Raising a lower bound with many small moment matrices: 6 electrons in 5 orbitals of methylhydrazine

Methylhydrazine (CH₆N₂, SMILES CNN, with its heavy atoms numbered from the left). Bond lengths in Å: C–N2 1.45; C–H6 1.09. We keep 6 electrons in 5 localized RHF/6-31G* orbitals, and freeze the other 20. Filled in the mean field: 1 = σ(C–N2), 2 = σ(C–H6), 3 = sp(N3). Empty: 4 = σ*(C–N2), 5 = σ*(C–H6).

Let a_p and b_p remove an up and a down electron from orbital p, and E_pq = a_p†a_q + b_p†b_q. Then H = Σ h_pq E_pq + ½ Σ (pq|rs) (E_pq E_rs − δ_qr E_ps) is defined by these rounded integrals, with h_pq = h_qp and (pq|rs) = (qp|rs) = (rs|pq). Any others are set to zero. That can drop small repulsion integrals, apart from their mean field, which we add to h. With that and the rounding, this H is only a model of the active space. Energies are in millihartree.
h11 = −2909, h22 = −2483, h33 = −2067, h44 = −1906, h55 = −1614, h12 = −121, h13 = 36, h14 = −17, h15 = −25, h23 = −23, h24 = −82, h25 = −210, h34 = −36, h35 = −8, h45 = −28
(11|11) = 765, (11|22) = 398, (11|33) = 267, (11|44) = 673, (11|55) = 406, (22|22) = 696, (22|33) = 166, (22|44) = 426, (22|55) = 637, (33|33) = 725, (33|44) = 260, (33|55) = 172, (44|44) = 652, (44|55) = 433, (55|55) = 634
(12|12) = 13, (13|13) = 2, (14|14) = 167, (15|15) = 15, (24|24) = 22, (25|25) = 156, (34|34) = 5, (35|35) = 2, (45|45) = 23
(11|12) = 14, (11|13) = 6, (11|14) = −58, (11|23) = 7, (11|24) = 34, (11|25) = 91, (11|34) = 24, (11|35) = 6, (11|45) = 12, (22|12) = 17, (22|13) = 11, (22|14) = 85, (22|15) = 24, (22|23) = −4, (22|24) = 11, (22|25) = −2, (22|34) = 18, (22|35) = 14, (22|45) = 15, (33|12) = −3, (33|13) = −7, (33|14) = −40, (33|15) = −8, (33|23) = 2, (33|24) = 6, (33|25) = 21, (33|34) = −36, (33|35) = −26, (33|45) = 2, (44|12) = 11, (44|13) = 6, (44|14) = −28, (44|23) = 5, (44|24) = 24, (44|25) = 102, (44|34) = 24, (44|35) = 6, (44|45) = 5, (55|12) = 10, (55|13) = 11, (55|14) = 90, (55|15) = 16, (55|23) = −4, (55|24) = 5, (55|25) = −9, (55|34) = 18, (55|35) = 14, (55|45) = 7
(12|13) = 2, (12|14) = 8, (12|15) = 12, (12|24) = 15, (12|25) = 8, (12|45) = 14, (13|14) = 10, (13|15) = 2, (13|25) = 3, (14|15) = 5, (14|24) = −3, (14|25) = 37, (14|34) = 5, (14|35) = 3, (14|45) = −6, (15|24) = 13, (15|25) = −4, (15|35) = 2, (15|45) = 17, (23|24) = 2, (23|25) = 5, (24|25) = 7, (24|34) = 2, (24|45) = 19, (25|34) = 5, (25|35) = −3, (25|45) = −7, (34|35) = 3, (35|45) = 2

E₀ is the lowest energy of this finite-basis H for 6 electrons with total spin 0. ⟨H⟩ is linear in the moments γ_pq = ⟨E_pq⟩ and Γ(pq|rs) = ⟨E_pq E_rs⟩ − δ_qr γ_ps, the spin-free one- and two-electron reduced density matrices (RDMs). As H is real, we can take the state to be real, with γ_pq = γ_qp and Γ(pq|rs) = Γ(rs|pq) = Γ(qp|sr). Minimizing ⟨H⟩ over all values of the moments that meet a chosen set of necessary conditions is a semidefinite program, and gives a lower bound (the variational 2-RDM method, or bootstrap).

Our operators are the excitations E_pq, the triplet excitations M_pq = √6 b_p†a_q, the singlet pairs S_pq = b_q a_p + b_p a_q, the triplet pairs T_pq = √6 a_q a_p, the hole pairs S† and T†, and c_p = √2 a_p and c†. The square roots only clear fractions. Averaging a state over all directions of its spin leaves γ and Γ unchanged, so we always do so, for trial states too. Then γ and Γ determine the averages of our operators' products. Normal ordering gives
⟨M_pq†M_rs⟩ = 3δ_pr γ_qs − Γ(qp|rs) − 2Γ(qs|rp)
⟨T_pq†T_rs⟩ = Γ(pr|qs) − Γ(ps|qr)
For holes, add 2δ_pq w_rs + 2δ_rs w_pq − δ_ps w_rq − δ_rq w_ps to each Γ(pq|rs), where w = δ − γ.

The N-representability conditions that we impose are:
- Sum rules, two for the number of electrons and one for the total spin: Σ γ_pp = 6, Σ_r Γ(pq|rr) = 5γ_pq and Σ_r Γ(pr|rq) = −γ_pq.
- Box bounds: 0 ≤ γ_pp ≤ 2, 0 ≤ Γ(pp|qq) ≤ 4, and any other γ is within ±1 and Γ within ±2.
- ⟨A†A⟩ ≥ 0 for each single operator A above.
- The square O†O has ⟨O†O⟩ ≥ 0 for every real combination O of the operators in a chosen basis, so that their moment matrix ⟨A†B⟩ is positive semidefinite. It has a block for each type of operator, and the constant 1 counts as type E. Complete blocks give the P (S, T), Q (S†, T†) and G (E, M) conditions.

This H is small enough to diagonalize, so we do that first. To make a trial state, we take the main kets of the exact lowest state, and optimize and round their amplitudes. This trial state, which we don't normalize, gives an upper bound. In its kets, pq creates the singlet pair a_p†b_q† + a_q†b_p†, and pp creates a_p†b_p†.
ψ = 500|11 22 33⟩ − 45|11 33 55⟩ − 43|22 33 44⟩ − 9|14 25 33⟩ − 5|11 33 44⟩ − 5|15 24 33⟩ + 4|33 44 55⟩ − 3|12 33 44⟩ − 3|12 33 55⟩ + 3|13 22 44⟩ − 2|22 33 55⟩ − |11 23 55⟩ − |11 25 34⟩
Its energy is U ≈ −9468.512, and its correlation energy, counted from its first ket, is 31. The orbitals hold 1.98, 1.98, 2.00, 0.02 and 0.02 electrons. By the gap we mean U minus the lower bound, and by a gain or loss a rise or fall of the lower bound. We also solve with complete blocks beforehand, and use that bound and E₀ to judge our progress and decide when to stop.

We start with these operators in the basis:
Complete blocks: S, S†, T
The bound is then −9630.7.

Small matrices are cheaper than large ones, so instead of enlarging that basis we now choose small sets of operators of one type, and require each set's own moment matrix to be positive semidefinite. Sets may overlap. A step can start a new set, extend one, or merge two, and its cost is the number of new entries below the diagonal. At each step we look for moves that would rule out the current minimizer, and shortlist them by cheap estimates that use ψ. We try each candidate by solving again, and keep the one that gains most for its cost. Those that we show or work through are picked afterwards: the best of each sort of move, and a random sample of the others. Choices are made before rounding, and ties or very near ties are broken arbitrarily. Gains, losses and computed bounds follow from the rounded gaps, so a very small gain or loss shows as zero. Moments, matrix entries, weights and other diagnostics are each rounded from unrounded values, so they can disagree in the last digits, or show as zero when small. Numbers are computed in floating point unless they are called proved. Proved bounds are rounded outwards, and the windows between them come from the printed numbers, as do percentages. By the minimizer we mean the optimal moments, taken near their analytic centre if they aren't unique.

Steps 1 to 9, showing only what we keep:
step | gap | choice | cost | gain
1 | 162.2 | start {T13†, T34†} | 1 | 89.1
2 | 73.1 | start {T23†, T35†} | 1 | 29.9
3 | 43.2 | start {T23†, T34†} | 1 | 9.5
4 | 33.7 | start {T13†, T35†} | 1 | 6.5
5 | 27.17 | start {E14, E52} | 1 | 6.97
6 | 20.20 | add E41 to {E14, E52} | 2 | 6.79
7 | 13.41 | start {T12†, T35†} | 1 | 1.85
8 | 11.56 | start {T15†, T23†} | 1 | 0.83
9 | 10.73 | start {E34, E52} | 1 | 0.81

The dual solution is a certificate: it writes ⟨H⟩ as the bound plus nonnegative terms, such as weighted squares. A term's slack is its value in ψ, so the slacks add up to the gap and show where the bound, or ψ, falls short. In a tight certificate, an operator's square can therefore have a large weight only if the operator nearly annihilates ψ. A certificate's split into squares isn't unique, so squares that we quote in different places can come from different splits.

Step 10. The gap is 9.92. We try 26 candidates, and show 6.
Slack in each block or other part of the certificate, leaving out any that rounds to zero: single operators 0.6, E 1.1, S 2.3, S† 2.4, T 3.5.
Terms with most slack, taking at most one from each block: the square of T15 − 0.92 T24 + 0.4 T25 − 0.28 T14 + … with weight 13 has 1.8; the square of S45 + 0.87 S15 − 0.76 S25 + 0.4 S24 + … with weight 60 has 1.3.
candidate | a violated O | ⟨O†O⟩ | in ψ | cost | gain
add E25 to {E14, E41, E52} | E25 + 0.8 E14 + 0.1 E52 | −0.038 | 0.018 | 3 | 1.69
start {E14, E32} | E14 − E32 | −0.56 | 0.016 | 1 | 0.05
start {M22, M44} | M22 − 0.9 M44 | −0.031 | 0.0040 | 1 | 0.35
start {T12†, T34†} | T12† + T34† | −1.2 | <0.01 | 1 | 0.05
start {T13†, T15†} | T13† − 0.9 T15† | −0.42 | 0.037 | 1 | 0.63
start {T23†, T25†} | T23† + T25† | −0.48 | 0.001 | 1 | 0.62
We start {T13†, T15†}.

Step 11. The gap is 9.29. We try 26 candidates, and show 7.
candidate | a violated O | ⟨O†O⟩ | in ψ | cost | gain
merge {T23†, T35†} and {T15†, T23†} | T35† − 0.7 T15† | −0.068 | 0.018 | 1 | 0.24
merge {T13†, T35†} and {T13†, T15†} | T35† − 0.7 T15† | −0.068 | 0.018 | 1 | 0.27
add E25 to {E14, E41, E52} | E25 + 0.8 E14 + 0.1 E52 | −0.038 | 0.018 | 3 | 2.00
add T12† to {T13†, T34†} | T12† + T34† | −0.66 | 0.001 | 2 | 0.03
start {M22, M31} | M22 + M31 | −0.076 | 0.0031 | 1 | 0.26
start {T13†, T45†} | T13† + 0.06 T45† | −0.018 | 0.021 | 1 | 0.58
start {T24†, T35†} | T35† − 0.6 T24† | −0.042 | 0.020 | 1 | 0.16
We add E25 to {E14, E41, E52}.

Step 12. The gap is 7.29. We try 26 candidates, and show 6.
Terms with most slack: the square of S45 + 0.51 S24 + 0.41 S15 − 0.15 S14 + … with weight 80 has 1.0; the square of S12† + 0.74 S24† + 0.71 S14† + 0.59 S22† + … with weight 48 has 1.0.
The off-diagonal moments that lower the minimizer's energy most, relative to ψ, are Γ(14|14) = −0.194 (−0.171 in ψ; coefficient 167 in ⟨H⟩, counting every term with this moment), Γ(25|25) = −0.197 (−0.178 in ψ; coefficient 156 in ⟨H⟩), Γ(15|24) = −0.11 (0.00 in ψ; coefficient 26 in ⟨H⟩) and Γ(14|33) = 0.033 (0.000 in ψ; coefficient −80 in ⟨H⟩).
candidate | a violated O | ⟨O†O⟩ | in ψ | cost | gain
merge {T13†, T34†} and {T23†, T34†} | T13† − T23† | −0.039 | <0.0001 | 1 | 0.26
merge {T23†, T35†} and {T13†, T35†} | T13† − T23† | −0.039 | <0.0001 | 1 | 0.26
add E51 to {E34, E52} | E34 − 0.1 E51 | −0.021 | 0.020 | 2 | 0.86
start {E34, E51} | E34 − 0.1 E51 | −0.021 | 0.020 | 1 | 0.56
start {M24, M31} | M31 + 0.9 M24 | −0.23 | 0.003 | 1 | 0.02
start {T13†, T45†} | T13† + 0.1 T45† | −0.030 | 0.059 | 1 | 0.79
We start {T13†, T45†}.

Step 13. The gap is 6.50. We try 26 candidates, and show 9.
Slack by part: single operators 0.5, E 0.5, S 2.0, S† 2.2, T 1.1, T† 0.2.
The minimizer has Γ(12|34) = −0.11 (0.00 in ψ; coefficient 0 in ⟨H⟩) and Γ(14|32) = 0.11 (0.00 in ψ; coefficient 0 in ⟨H⟩). For A = T13† and B = T24†,
⟨A†A⟩ = 6 − 3γ11 − 3γ33 + Γ(11|33) − Γ(13|31) = 0.00
⟨A†B⟩ = Γ(12|34) − Γ(14|32) = −0.22, ⟨B†B⟩ = 6 − 3γ22 − 3γ44 + Γ(22|44) − Γ(24|42) = 0.04
So O = A + 0.9B has ⟨O†O⟩ = −0.36, against 0.040 in ψ.
candidate | a violated O | ⟨O†O⟩ | in ψ | cost | gain
merge {T13†, T34†} and {T23†, T34†} | T13† − T23† | −0.058 | <0.0001 | 1 | 0.44
add T23† to {T13†, T35†} | T13† − T23† | −0.058 | <0.0001 | 2 | 0.44
add T24† to {T13†, T35†} | T13† + 0.9 T24† | −0.36 | 0.040 | 2 | 0.17
add T23† to {T13†, T15†} | T13† − T23† | −0.058 | <0.0001 | 2 | 0.44
add T24† to {T13†, T15†} | T13† + 0.9 T24† | −0.36 | 0.040 | 2 | 0.04
add T23† to {T13†, T45†} | T13† − T23† | −0.058 | <0.0001 | 2 | 0.50
start {M44, M55} | M44 + M55 | −0.024 | 0.0016 | 1 | 0.16
start {T13†, T23†} | T13† − T23† | −0.058 | <0.0001 | 1 | 0.44
start {T13†, T24†} | T13† + 0.9 T24† | −0.36 | 0.040 | 1 | 0.04
We merge {T13†, T34†} and {T23†, T34†}.

Step 14. The gap is 6.06. We try 24 candidates, and show 6.
candidate | a violated O | ⟨O†O⟩ | in ψ | cost | gain
merge {E34, E52} and {E14, E25, E41, E52} | E25 + E34 + 0.3 E14 + 0.1 E41 + 0.1 E52 | −0.053 | 0.0039 | 3 | 0.34
add E25 to {E34, E52} | E25 + E34 + 0.1 E52 | −0.049 | 0.0022 | 2 | 0.12
start {E24, E31} | E24 + E31 | −0.22 | 0.001 | 1 | 0.01
start {E24, E51} | E24 + 0.06 E51 | −0.0075 | 0.0070 | 1 | 0.06
start {M22, M44} | M22 − M44 | −0.036 | 0.0044 | 1 | 0.48
start {M44, M55} | M44 + M55 | −0.031 | 0.0016 | 1 | 0.32
We start {M22, M44}.

Step 15. The gap is 5.58. We try 26 candidates, and show 8.
candidate | a violated O | ⟨O†O⟩ | in ψ | cost | gain
merge {E34, E52} and {E14, E25, E41, E52} | E34 + 0.9 E25 + 0.4 E14 + 0.1 E41 + 0.1 E52 | −0.049 | 0.0029 | 3 | 0.26
merge {T13†, T45†} and {T13†, T23†, T34†} | T13† − T23† − 0.3 T34† + 0.04 T45† | −0.0088 | 0.0085 | 2 | 0.13
add E43 to {E14, E25, E41, E52} | E25 + 0.1 E52 + 0.04 E43 + 0.03 E41 | −0.0028 | 0.0030 | 4 | 0.53
add T25† to {T15†, T23†} | T23† + T25† | −0.082 | 0.0014 | 2 | 0.19
add T12† to {T13†, T23†, T34†} | T34† + 0.9 T12† | −0.45 | 0.001 | 3 | 0.03
start {M31, M44} | M31 − M44 | −0.014 | 0.0036 | 1 | 0.08
start {M35, M44} | M35 − M44 | −0.031 | 0.0030 | 1 | 0.07
start {T14†, T34†} | T14† − T34† | −0.046 | 0.0008 | 1 | 0.19
We start {T14†, T34†}.

Step 16. The gap is 5.39. We try 23 candidates, and show 7.
Terms with most slack: the square of T24 + 0.9 T15 − 0.11 T35 + 0.1 T14 + … with weight 18 has 1.1; the square of S12† + 0.62 S22† + 0.48 S11† + 0.26 S33† + … with weight 75 has 0.8; the square of S45 + 0.32 S15 + 0.27 S24 − 0.11 S25 + … with weight 59 has 0.5.
Off the diagonal, the energy is lowered most by Γ(11|24) = −0.06 (0.00 in ψ; coefficient 68 in ⟨H⟩), Γ(14|33) = 0.05 (0.00 in ψ; coefficient −80 in ⟨H⟩), Γ(11|14) = 0.029 (0.000 in ψ; coefficient −116 in ⟨H⟩) and Γ(15|24) = −0.11 (0.00 in ψ; coefficient 26 in ⟨H⟩).
The minimizer has γ35 = 0.023 (0.000 in ψ; coefficient −16 in ⟨H⟩). For A = T23† and B = T25†,
⟨A†A⟩ = 6 − 3γ22 − 3γ33 + Γ(22|33) − Γ(23|32) = 0.00
⟨A†B⟩ = −3γ35 + Γ(22|35) − Γ(23|52) = −0.039, ⟨B†B⟩ = 6 − 3γ22 − 3γ55 + Γ(22|55) − Γ(25|52) = 0
So O = A + B has ⟨O†O⟩ = −0.078, against 0.0014 in ψ.
candidate | a violated O | ⟨O†O⟩ | in ψ | cost | gain
merge {T15†, T23†} and {T13†, T23†, T34†} | T34† − 0.8 T15† + 0.2 T13† | −0.042 | 0.029 | 2 | 0.10
merge {T13†, T15†} and {T13†, T23†, T34†} | T34† − 0.8 T15† + 0.2 T23† | −0.043 | 0.029 | 2 | 0.10
add E43 to {E14, E25, E41, E52} | E25 + 0.1 E52 + 0.04 E43 + 0.03 E41 | −0.0024 | 0.0030 | 4 | 0.45
add T14† to {T13†, T45†} | T13† − T14† | −0.19 | 0.001 | 2 | 0.10
start {M11, M55} | M11 − M55 | −0.012 | 0.0046 | 1 | 0.14
start {T12†, T34†} | T34† − 0.8 T12† | −0.12 | 0.001 | 1 | 0.01
start {T23†, T25†} | T23† + T25† | −0.078 | 0.0014 | 1 | 0.09
We start {M11, M55}.

Step 17. The gap is 5.25. We try 23 candidates, and show 8.
candidate | a violated O | ⟨O†O⟩ | in ψ | cost | gain
merge {T13†, T45†} and {T13†, T23†, T34†} | T23† − 0.9 T13† + 0.2 T34† − 0.04 T45† | −0.0085 | 0.0085 | 2 | 0.14
add E35 to {E14, E25, E41, E52} | E14 + E35 + 0.1 E41 | −0.039 | 0.0017 | 4 | 0.15
add E43 to {E14, E25, E41, E52} | E25 + 0.1 E52 + 0.04 E43 + 0.02 E41 | −0.0024 | 0.0030 | 4 | 0.46
add T34† to {T12†, T35†} | T34† − 0.8 T12† | −0.16 | 0.001 | 2 | 0.03
start {E24, E31} | E31 − 0.9 E24 | −0.094 | 0.0005 | 1 | 0.01
start {T23†, T24†} | T23† + 0.9 T24† | −0.16 | 0.040 | 1 | 0.10
start {T23†, T25†} | T23† + T25† | −0.077 | 0.0014 | 1 | 0.08
start {T24†, T34†} | T34† + 0.8 T24† | −0.040 | 0.030 | 1 | 0.12
We start {T24†, T34†}.

Step 18. The gap is 5.13. We try 25 candidates, and show 6.
The minimizer has Γ(23|42) = 0.046 (0.00 in ψ; coefficient 4 in ⟨H⟩), γ22 = 1.981, γ44 = 0.019, Γ(22|22) = 1.981, Γ(22|34) = −0.048, Γ(33|44) = 0.036 and Γ(34|43) = −0.017. For O = M22 + M34,
⟨O†O⟩ = [3γ22 − 3Γ(22|22)] + [3γ44 − 2Γ(33|44) − Γ(34|43)] − 2[Γ(22|34) + 2Γ(23|42)] = 0.000 + 0.002 − 0.088 = −0.086, against 0.0036 in ψ.
candidate | a violated O | ⟨O†O⟩ | in ψ | cost | gain
merge {T13†, T45†} and {T13†, T23†, T34†} | T23† − 0.8 T13† + 0.3 T34† − 0.04 T45† | −0.0087 | 0.0085 | 2 | 0.15
add E43 to {E14, E25, E41, E52} | E25 + 0.1 E52 + 0.04 E43 + 0.02 E41 | −0.0026 | 0.0030 | 4 | 0.46
add T34† to {T12†, T35†} | T34† − 0.9 T12† | −0.38 | 0.001 | 2 | 0.05
start {E14, E32} | E32 + 0.9 E14 | −0.19 | 0.013 | 1 | 0.02
start {M22, M34} | M22 + M34 | −0.086 | 0.0036 | 1 | 0.08
start {M22, M35} | M22 + 0.9 M35 | −0.029 | 0.0034 | 1 | 0.03
We add E43 to {E14, E25, E41, E52}.

Step 19. The gap is 4.67. We try 25 candidates, and show 7.
The minimizer has Γ(13|41) = −0.025 (0.000 in ψ; coefficient 20 in ⟨H⟩) and Γ(11|34) = 0.020 (0.000 in ψ; coefficient 48 in ⟨H⟩). For A = T13† and B = T14†,
⟨A†A⟩ = 6 − 3γ11 − 3γ33 + Γ(11|33) − Γ(13|31) = 0.00
⟨A†B⟩ = −3γ34 + Γ(11|34) − Γ(13|41) = 0.063, ⟨B†B⟩ = 6 − 3γ11 − 3γ44 + Γ(11|44) − Γ(14|41) = 0
So O = A − B has ⟨O†O⟩ = −0.13, against 0.001 in ψ.
candidate | a violated O | ⟨O†O⟩ | in ψ | cost | gain
merge {T13†, T23†, T34†} and {T14†, T34†} | T13† − T14† | −0.13 | 0.001 | 2 | 0.06
add E54 to {E34, E52} | E34 + 0.9 E54 | −0.031 | 0.014 | 2 | 0.06
add T25† to {T15†, T23†} | T23† + T25† | −0.084 | 0.0014 | 2 | 0.09
add T14† to {T13†, T15†} | T13† − T14† | −0.13 | 0.001 | 2 | 0.08
start {M22, M35} | M22 + M35 | −0.040 | 0.0034 | 1 | 0.06
start {T13†, T14†} | T13† − T14† | −0.13 | 0.001 | 1 | 0.06
start {T23†, T25†} | T23† + T25† | −0.084 | 0.0014 | 1 | 0.07
We start {T23†, T25†}.

Step 20. The gap is 4.60. We try 21 candidates, and show 5.
Slack by part: E 0.20, M 0.21, S 0.73, S† 1.36, T 1.65, T† 0.45.
The minimizer has Γ(13|41) = −0.026 (0.000 in ψ; coefficient 20 in ⟨H⟩), γ11 = 1.982, γ44 = 0.019, Γ(11|11) = 1.982, Γ(11|34) = 0.022, Γ(33|44) = 0.036 and Γ(34|43) = −0.018. For O = M11 − M34,
⟨O†O⟩ = [3γ11 − 3Γ(11|11)] + [3γ44 − 2Γ(33|44) − Γ(34|43)] + 2[Γ(11|34) + 2Γ(13|41)] = 0.000 + 0.003 − 0.060 = −0.057, against 0.0037 in ψ.
candidate | a violated O | ⟨O†O⟩ | in ψ | cost | gain
merge {T13†, T23†, T34†} and {T14†, T34†} | T13† − T14† | −0.12 | 0.001 | 2 | 0.04
add M34 to {M22, M44} | M22 + M34 | −0.073 | 0.0036 | 2 | 0.04
add M34 to {M11, M55} | M11 − M34 | −0.057 | 0.0037 | 2 | 0.06
add T12† to {T24†, T34†} | T34† − 0.9 T12† | −0.56 | 0.001 | 2 | 0.01
start {T13†, T14†} | T13† − T14† | −0.12 | 0.001 | 1 | 0.04
We start {T13†, T14†}.

Step 21. The gap is 4.56. We try 22 candidates, and show 8.
candidate | a violated O | ⟨O†O⟩ | in ψ | cost | gain
merge {T15†, T23†} and {T24†, T34†} | T23† + 0.8 T24† + 0.1 T34† | −0.060 | 0.032 | 4 | 0.04
add T24† to {T23†, T35†} | T23† + 0.8 T24† | −0.060 | 0.032 | 2 | 0.03
add T34† to {T12†, T35†} | T34† − 0.9 T12† | −0.60 | 0.001 | 2 | 0.08
add T24† to {T15†, T23†} | T23† + 0.8 T24† | −0.060 | 0.032 | 2 | 0.03
start {M22, M34} | M22 + M34 | −0.042 | 0.0036 | 1 | 0.03
start {M22, M34, M55} | M34 + 0.7 M22 − 0.7 M55 | −0.058 | 0.0050 | 3 | 0.03
start {M34, M55} | M34 − M55 | −0.040 | 0.0031 | 1 | 0.02
start {T12†, T34†} | T34† − 0.9 T12† | −0.60 | 0.001 | 1 | 0.02
We add T34† to {T12†, T35†}.

Step 22, showing only what we keep:
step | gap | choice | cost | gain
22 | 4.48 | start {M14, M41, M52} | 3 | 0.79

We stop here to keep the program small. We end with 16 sets and 31 entries, for which the bound is −9472.20 and the gap is 3.69:
set | loss if removed
E34, E52 | 0.00
E14, E25, E41, E43, E52 | 20.34
M22, M44 | 0.16
M11, M55 | 0.01
M14, M41, M52 | 0.79
T23†, T35† | 46.2
T13†, T35† | 8.57
T15†, T23† | 1.10
T13†, T15† | 0.02
T13†, T45† | 0.85
T13†, T23†, T34† | 113.2
T14†, T34† | 0.21
T24†, T34† | 0.06
T23†, T25† | 0.03
T13†, T14† | 0.09
T12†, T34†, T35† | 1.87
Merging all the sets of each type would take 81 entries and leave a gap of 3.09.

Completing every block, which gives all of P, Q and G, would leave a gap of 1.015. Adding the T1 and T2 conditions as well, ⟨O†O + OO†⟩ ≥ 0 for every cubic O, would leave 0.130.

The sum-of-squares certificate for the conditions that we chose, rounded to rational numbers and verified in exact arithmetic, proves E₀ ≥ −9472.20. These are some of its main squares:
weight | operator | slack
370 | E25 + 0.1 E14 + 0.1 E52 + 0.04 E41 + … | 0.18
231 | E14 + 0.09 E41 + 0.03 E52 + … | 0.07
141 | S22† − 0.33 S25† + 0.09 S55† + 0.04 S11† + … | 0.15
121 | M14 − 0.09 M41 − 0.03 M52 | 0.45
86 | S55 − 0.52 S25 + 0.14 S45 + 0.12 S15 + … | 0.17
62 | S11† + 0.4 S25† + 0.17 S24† + 0.15 S12† + … | 0.13
To see why E25 and E52 go together, note that E25|11 33 55⟩ = E52|11 22 33⟩. These kets have amplitudes −45 and 500 in ψ, so they cancel in E25 + 0.09 E52. Its square averages to 0.0015 in ψ, against 0.017 for E25 alone.
Note that E14|22 33 44⟩ = E41|11 22 33⟩. These kets have amplitudes −43 and 500 in ψ, so they cancel in E14 + 0.086 E41. Its square averages to 0.0015 in ψ, against 0.016 for E14 alone.
Note that S22†|11 33 55⟩ = S55†|11 22 33⟩. These kets have amplitudes −45 and 500 in ψ, so they cancel in S22† + 0.09 S55†. Its square averages to 0.00040 in ψ, against 0.033 for S22† alone.

With the trial state, we have proved −9472.20 ≤ E₀ ≤ −9468.51, a window of 3.69, or 12% of ψ's correlation energy. Our earlier diagonalization gave E₀ ≈ −9468.64, so the lower bound is off by 3.56 and the upper by 0.13.